The magnetization curve of a spin-½ Heisenberg strip with three sites, two triangles and two squares per cell

Each cell n ∈ ℤ has spins aₙ, bₙ and cₙ of length ½ (ħ = 1), and

H = H₀ − h Sᶻ_total, with H₀ = Σₙ [aₙ·bₙ + aₙ·cₙ + cₙ·aₙ₊₁ + 0.5 (aₙ·bₙ₊₁ + bₙ·aₙ₊₁) + bₙ·bₙ₊₁].

Bound M, the ground state's Sᶻ per cell, for h ≥ 0.

Bounds on energies, M and h are rounded outwards (lower ones down, upper ones up). Widths come from the printed bounds.

Let e(h) be the ground-state energy per cell. At h = 1.75, the translates of

K = 0.45 a₁·b₁ + 0.55 a₂·b₂ + 0.9 a₁·c₁ + 0.1 a₂·c₂ + c₁·a₂ + 0.5 a₁·b₂ + 0.5 b₁·a₂ + b₁·b₂ − 0.8 aᶻ₁ − 0.95 aᶻ₂ − 0.85 bᶻ₁ − 0.9 bᶻ₂ − 1.75 cᶻ₁

add up to H. The lowest sectors of K begin at −1.490 for total Sᶻ = −1 (15 states), −2.143 for 0 (20), −2.142 for 1 (15) and −2.056 for 2 (6). So e(1.75) ≥ −2.143.

Below, L ≤ e comes in the same way from clusters of up to ten spins, with the best added operator that cancels between translates. These are separate certificates, which are not printed, and L(1.75) = −2.0666 improves on the bound from K. A matrix-product state with ⟨H₀⟩ ≤ ε and magnetization m (both rounded safely) gives e ≤ U = ε − hm, rounded up. Reversing all spins shows that M ≥ 0 for h > 0. A ground state at h is a trial state at h′, so (h′ − h)M ≤ U(h) − L(h′), and the best h′ on each side gives the last column. A cluster certificate proves M = 1.5 for h > 3.001.

h | ε | m | U | L | proved M
0 | −1.3965 | 0.1016 | −1.3965 | −1.45 | within ±0.27
0.25 | −1.3886 | 0.1892 | −1.4359 | −1.485 | 0 to 0.32
0.5 | −1.3614 | 0.2609 | −1.4918 | −1.534 | 0.08 to 0.40
0.75 | −1.2867 | 0.3772 | −1.5696 | −1.592 | 0.16 to 0.49
1 | −1.1887 | 0.5 | −1.6887 | −1.6907 | 0.38 to 0.51
1.25 | −1.1887 | 0.5 | −1.8137 | −1.8158 | 0.492 to 0.506
1.5 | −1.1887 | 0.5 | −1.9387 | −1.941 | 0.496 to 0.512
1.75 | −1.1887 | 0.5 | −2.0637 | −2.0666 | 0.49 to 0.72
2 | −0.7212 | 0.7517 | −2.2246 | −2.243 | 0.63 to 0.89
2.25 | −0.4187 | 0.8943 | −2.4308 | −2.447 | 0.75 to 1.03
2.5 | −0.1693 | 1 | −2.6693 | −2.688 | 0.88 to 1.16
2.75 | 0.2012 | 1.1406 | −2.9354 | −2.959 | 0.98 to 1.26
3 | 1.25001 | 1.5 | −3.24999 | −3.25001 | 1.16 to 1.5
3.25 | 1.25 | 1.5 | −3.625 | −3.625 | 1.5

The trial energy −1.1887 − 0.5h exceeds L(1) by at most 0.002 and L(1.75) by at most 0.0029, so 0.5 − 0.002/(h − 1) ≤ M ≤ 0.5 + 0.0029/(1.75 − h) in between. For 1.1875 ≤ h ≤ 1.5625, this keeps M within 0.489 to 0.516, where 1/2 is 1/3 of saturation. The trial state at h = 1 has, averaged over n, ⟨aᶻₙ⟩ = −0.274, ⟨bᶻₙ⟩ = 0.376, ⟨cᶻₙ⟩ = 0.398, ⟨aₙ·bₙ⟩ = −0.480, ⟨aₙ·cₙ⟩ = −0.351, ⟨cₙ·aₙ₊₁⟩ = −0.351, ⟨aₙ·bₙ₊₁⟩ = −0.199, ⟨bₙ·aₙ₊₁⟩ = −0.199 and ⟨bₙ·bₙ₊₁⟩ = 0.192.

At h = 1.5, the rows 1 and 1.75 give (−1.6907 + 1.9387)/0.5 ≤ M ≤ (−1.9387 + 2.0666)/0.25. That interval depends on the cluster (a run of sites in the order a₁, b₁, c₁, a₂, …) as follows. The row a₁…c₂ beats the −2.143 of K on the same cluster, because K has only simple weights and no other added operator.

best of up to three clusters of each length, by the sum of both L | L(1) | L(1.75) | M(1.5) | width, as a part of saturation | time
a₁…b₂ | −1.958 | −2.17 | 0 to 0.93 | 62% | 0.1 s
a₁…c₂ | −1.822 | −2.129 | 0.23 to 0.77 | 36% | 0.2 s
b₁…b₃ | −1.725 | −2.111 | 0.42 to 0.69 | 18% | 0.2 s
a₁…b₃ | −1.6957 | −2.077 | 0.486 to 0.554 | 4.5% | 0.6 s
a₁…c₃ | −1.6934 | −2.0689 | 0.490 to 0.521 | 2.1% | 2 s
first table (up to 10 spins) | −1.6907 | −2.0666 | 0.496 to 0.512 | 1.1% | 9 s

The rounded table can't prove an exactly flat plateau, but it limits how wide one can be. A state of magnetization M has ⟨H₀⟩ ≥ L + hM for every row of the first table. To be a ground state it must lie at or below every trial energy, which is possible only between the fields listed here for chosen values of M.

M | ⟨H₀⟩ ≥ | lowest h | highest h
0 | −1.45 | 0 | (−1.3886 + 1.45)/0.1892 ≤ 0.33
1/2 | −1.1907 | (−1.1907 + 1.2867)/(0.5 − 0.3772) ≥ 0.78 | (−0.7212 + 1.1907)/(0.7517 − 0.5) ≤ 1.87
1 | −0.188 | (−0.188 + 0.4187)/(1 − 0.8943) ≥ 2.18 | (0.2012 + 0.188)/(1.1406 − 1) ≤ 2.77